A particle in a wavy disc with the harmonics 1 and 5

A hard wall follows (1.25ρ cos t, ρ sin t), with ρ = 1 + 0.3 cos t + 0.05 cos 5t. Bound the lowest eigenvalue λ of the continuum −∇² inside.

Bounds, including those on the sums u and v, are rounded outwards (lower ones down, upper ones up). Percentages come from the printed bounds.

The area is 1.3078125π, so Faber–Krahn gives λ ≥ 4.422. In polar coordinates, these two sums solve −∇²ψ = k²ψ exactly, for k = 2.11 and 2.15:

u = J₀(2.11r) + 0.71 J₁(2.11r) cos θ + 0.42 J₂(2.11r) cos 2θ − 0.54 J₄(2.11r) cos 4θ + 6.5 J₅(2.11r) cos 5θ − 22 J₆(2.11r) cos 6θ + 67 J₇(2.11r) cos 7θ − 120 J₈(2.11r) cos 8θ
v = J₀(2.15r) + 0.76 J₁(2.15r) cos θ + 0.4 J₂(2.15r) cos 2θ + 0.05 J₃(2.15r) cos 3θ − 0.6 J₄(2.15r) cos 4θ + 6.2 J₅(2.15r) cos 5θ − 20 J₆(2.15r) cos 6θ + 59 J₇(2.15r) cos 7θ − 110 J₈(2.15r) cos 8θ

Along the part of the wall that symmetry doesn't repeat, with each term rounded to four decimals and left out if that gives zero:

t | r, θ | u on the wall | v on the wall
0° | 1.688, 0.0° | −0.3877 + 0.0795 + 0.1892 − 0.1154 + 0.5588 − 0.6102 + 0.5024 − 0.2098 = 0.0068 | −0.3943 + 0.0636 + 0.1762 + 0.0201 − 0.1345 + 0.5728 − 0.6095 + 0.4966 − 0.2204 = −0.0294
15° | 1.609, 12.1° | −0.3633 + 0.1261 + 0.1802 − 0.0675 + 0.2283 − 0.1431 + 0.0345 + 0.0175 = 0.0127 | −0.3741 + 0.1150 + 0.1691 + 0.0154 − 0.0789 + 0.2345 − 0.1432 + 0.0342 + 0.0184 = −0.0096
30° | 1.451, 24.8° | −0.2800 + 0.2037 + 0.1325 + 0.0121 − 0.1699 + 0.2384 − 0.1928 + 0.0653 = 0.0093 | −0.2976 + 0.2026 + 0.1260 + 0.0044 + 0.0142 − 0.1752 + 0.2393 − 0.1914 + 0.0689 = −0.0088
45° | 1.332, 38.7° | −0.1893 + 0.2252 + 0.0441 + 0.0527 − 0.2062 + 0.1088 + 0.0012 − 0.0230 = 0.0135 | −0.2105 + 0.2303 + 0.0423 − 0.0062 + 0.0621 − 0.2132 + 0.1095 + 0.0012 − 0.0242 = −0.0087
60° | 1.255, 54.2° | −0.1190 + 0.1900 − 0.0614 + 0.0386 + 0.0026 − 0.1046 + 0.0717 − 0.0066 = 0.0113 | −0.1416 + 0.1967 − 0.0592 − 0.0121 + 0.0456 + 0.0027 − 0.1054 + 0.0714 − 0.0069 = −0.0088
75° | 1.147, 71.5° | −0.0079 + 0.1163 − 0.1456 − 0.0098 + 0.1095 − 0.0279 − 0.0323 + 0.0099 = 0.0122 | −0.0313 + 0.1220 − 0.1409 − 0.0087 − 0.0116 + 0.1136 − 0.0282 − 0.0322 + 0.0104 = −0.0069
90° | 1.000, 90.0° | 0.1609 − 0.1582 − 0.0222 + 0.0359 − 0.0040 = 0.0124 | 0.1383 − 0.1540 − 0.0264 + 0.0363 − 0.0043 = −0.0101
105° | 0.890, 108.5° | 0.2942 − 0.1311 − 0.1089 − 0.0040 − 0.0341 − 0.0067 + 0.0059 + 0.0014 = 0.0167 | 0.2735 − 0.1402 − 0.1064 + 0.0048 − 0.0048 − 0.0355 − 0.0067 + 0.0059 + 0.0015 = −0.0079
120° | 0.881, 125.8° | 0.3056 − 0.2417 − 0.0424 + 0.0113 − 0.0005 − 0.0143 − 0.0068 − 0.0004 = 0.0108 | 0.2851 − 0.2585 − 0.0414 + 0.0054 + 0.0134 − 0.0005 − 0.0145 − 0.0068 − 0.0005 = −0.0183
135° | 0.932, 141.3° | 0.2434 − 0.3208 + 0.0318 + 0.0156 + 0.0411 + 0.0148 − 0.0001 − 0.0015 = 0.0243 | 0.2219 − 0.3421 + 0.0310 + 0.0028 + 0.0185 + 0.0428 + 0.0150 − 0.0001 − 0.0016 = −0.0118
150° | 0.934, 155.2° | 0.2405 − 0.3728 + 0.0943 + 0.0028 + 0.0239 + 0.0208 + 0.0106 + 0.0023 = 0.0224 | 0.2189 − 0.3975 + 0.0920 − 0.0018 + 0.0033 + 0.0249 + 0.0211 + 0.0106 + 0.0024 = −0.0261
165° | 0.861, 167.9° | 0.3302 − 0.4039 + 0.1188 − 0.0086 − 0.0144 − 0.0046 − 0.0006 + 0.0001 = 0.0170 | 0.3102 − 0.4324 + 0.1162 − 0.0043 − 0.0102 − 0.0150 − 0.0046 − 0.0006 + 0.0002 = −0.0405
180° | 0.812, 180.0° | 0.3897 − 0.4108 + 0.1198 − 0.0105 − 0.0222 − 0.0109 − 0.0041 − 0.0008 = 0.0502 | 0.3708 − 0.4408 + 0.1173 − 0.0046 − 0.0125 − 0.0231 − 0.0111 − 0.0041 − 0.0008 = −0.0089

A fine grid with a bound on the second derivative proves u ≥ 0.0066 and v ≤ −0.0063 on the whole wall. As v(0) = 1, a nodal domain of v lies inside, so λ ≤ 2.15² = 4.6225. If u were negative somewhere inside, that nodal domain would have the level 2.11², and so by Faber–Krahn an area of at least 1.298π. For r ≤ 0.15, |Jₘ(x)| ≤ (x/2)ᵐ/m! gives u ≥ J₀(0.3165) − 0.118 > 0. The remaining area 1.2853125π is too small. So u is positive, and by Barta λ ≥ 2.11² = 4.4521. Linear programs for the coefficients, which must leave a margin for the gaps in the grid, give:

highest order | lower | upper | gap/upper | time
0 | 2.03 | none found | – | 0.2 s
1 | 3.19 | 5.79 | 45% | 0.3 s
2 | 4.06 | 4.95 | 18% | 0.4 s
4 | 4.29 | 4.79 | 10% | 0.6 s
7 | 4.46 | 4.63 | 3.7% | 0.8 s
11 | 4.518 | 4.569 | 1.1% | 1.2 s
17 | 4.521 | 4.566 | 0.99% | 1.9 s

The best lower bound, 4.521, beats Faber–Krahn by 2.2%.